A two-electron quantum dot, between two solvable couplings

Two electrons in ℝ² have H = ½(p₁² + p₂² + r₁² + r₂²) + V in oscillator units, with V = 5/r at distance r. In effective atomic units that is ω = 1/25. E is the lowest level with relative angular momentum 1 (a triplet) and an unexcited centre of mass.

Bounds are rounded outwards (lower ones down, upper ones up), and λ's fraction of the way between the solvable couplings is rounded down. Relative errors come from the printed numbers.

Write the state as f(r) times the free r exp(−r²/4). On f, H = 3 + K + V, and means ⟨…⟩ have the weight r³ exp(−r²/2). Here Krᵏ = k rᵏ − k(k + 2) rᵏ⁻². With V = λ/r and ε = E − 3, f = Σcₖrᵏ needs k(k + 2)cₖ = λcₖ₋₁ + (k − 2 − ε)cₖ₋₂, with c₀ = 1.

To end at degree 2 the series needs ε = 2, and then c₁ = (1/3)λ, c₂ = −1/4 + (1/24)λ² and c₃ = −(7/180)λ + (1/360)λ³. The largest zero of c₃, λ² = 14, λ ≈ 3.74166, gives the nodeless ground state f ≈ 1 + 1.247r + 0.3333r².

To end at degree 3 the series needs ε = 3, and then c₁ = (1/3)λ, c₂ = −3/8 + (1/24)λ², c₃ = −(5/72)λ + (1/360)λ³ and c₄ = 1/64 − (1/216)λ² + (1/8640)λ⁴. The largest zero of c₄, λ² = 20 + √265, λ ≈ 6.02319, gives likewise f ≈ 1 + 2.008r + 1.137r² + 0.1887r³.

ε(λ) is concave, being a minimum of linear functions, and λ = 5 lies at least 0.55153 of the way from 3.74166 to 6.02319, so ε ≥ 2 + 0.55153 ≥ 2.551. The two exact states, used as trial states, give the tangents 2 + 1.25834 × 0.46563 ≤ 2.586 and 3 − 1.02319 × 0.41445 ≤ 2.576, whose slopes are their means of 1/r. The chord can be rescaled. Give the first problem 0.46 of the relative kinetic energy and 0.404 of the trap, and the second the rest. They use 3.74166(0.46³ × 0.404)^¼ + 6.02319(0.54³ × 0.596)^¼ ≈ 5.0000 of λ, so ε ≥ 4√(0.46 × 0.404) + 5√(0.54 × 0.596) − 2 ≥ 2.5609.

At λ = 5 itself, take ε = 2.512, the best from a scan, and stop at degree 3, working with exact coefficients and rounding only for display:
f ≈ 1 + (5/3)r + 0.72767r² + 0.074556r³
(K + V − 2.512)f ≈ 0.0002124r² + 0.03638r³.
Both are positive, so Barta gives ε ≥ 2.512.
With 3 and degree 2:
f ≈ 1 + (5/3)r + (2/3)r²
(K + V − 3)f ≈ −0.6667r².
Their signs differ everywhere, so the mean energy is lower and ε ≤ 3.

⟨Krᵏ⟩ = 0 and ⟨r⟩ = μ = (3/2)√(π/2) ≈ 1.879971 give ⟨r²⟩ = 4, ⟨r³⟩ = 5μ, ⟨r⁴⟩ = 24, ⟨r⁵⟩ = 35μ and ⟨r⁶⟩ = 192. So Barta's unrounded f has ⟨f²⟩ ≈ 75.280, mean 2.512 + 0.0540529 and variance 0.0004680. The series ends at degree 4 with one change of sign at λ ≈ 4.086, where the second level is therefore at least 4, and it rises with λ, so Temple subtracts 0.0004680/(4 − 2.5660529).

Against the estimate ε ≈ 2.56579902 from 14 powers:
method | ε | relative error
chord | ≥ 2.551 | 0.58%
rescaled chord | ≥ 2.5609 | 0.19%
series of degree 3 | ≥ 2.512 | 2.1%
Temple | ≥ 2.565726 | 0.0028%
better tangent | ≤ 2.576 | 0.40%
series of degree 2 | ≤ 3 | 17%
mean of Barta's f | ≤ 2.56606 | 0.010%
Hence 5.565726 ≤ E ≤ 5.56606.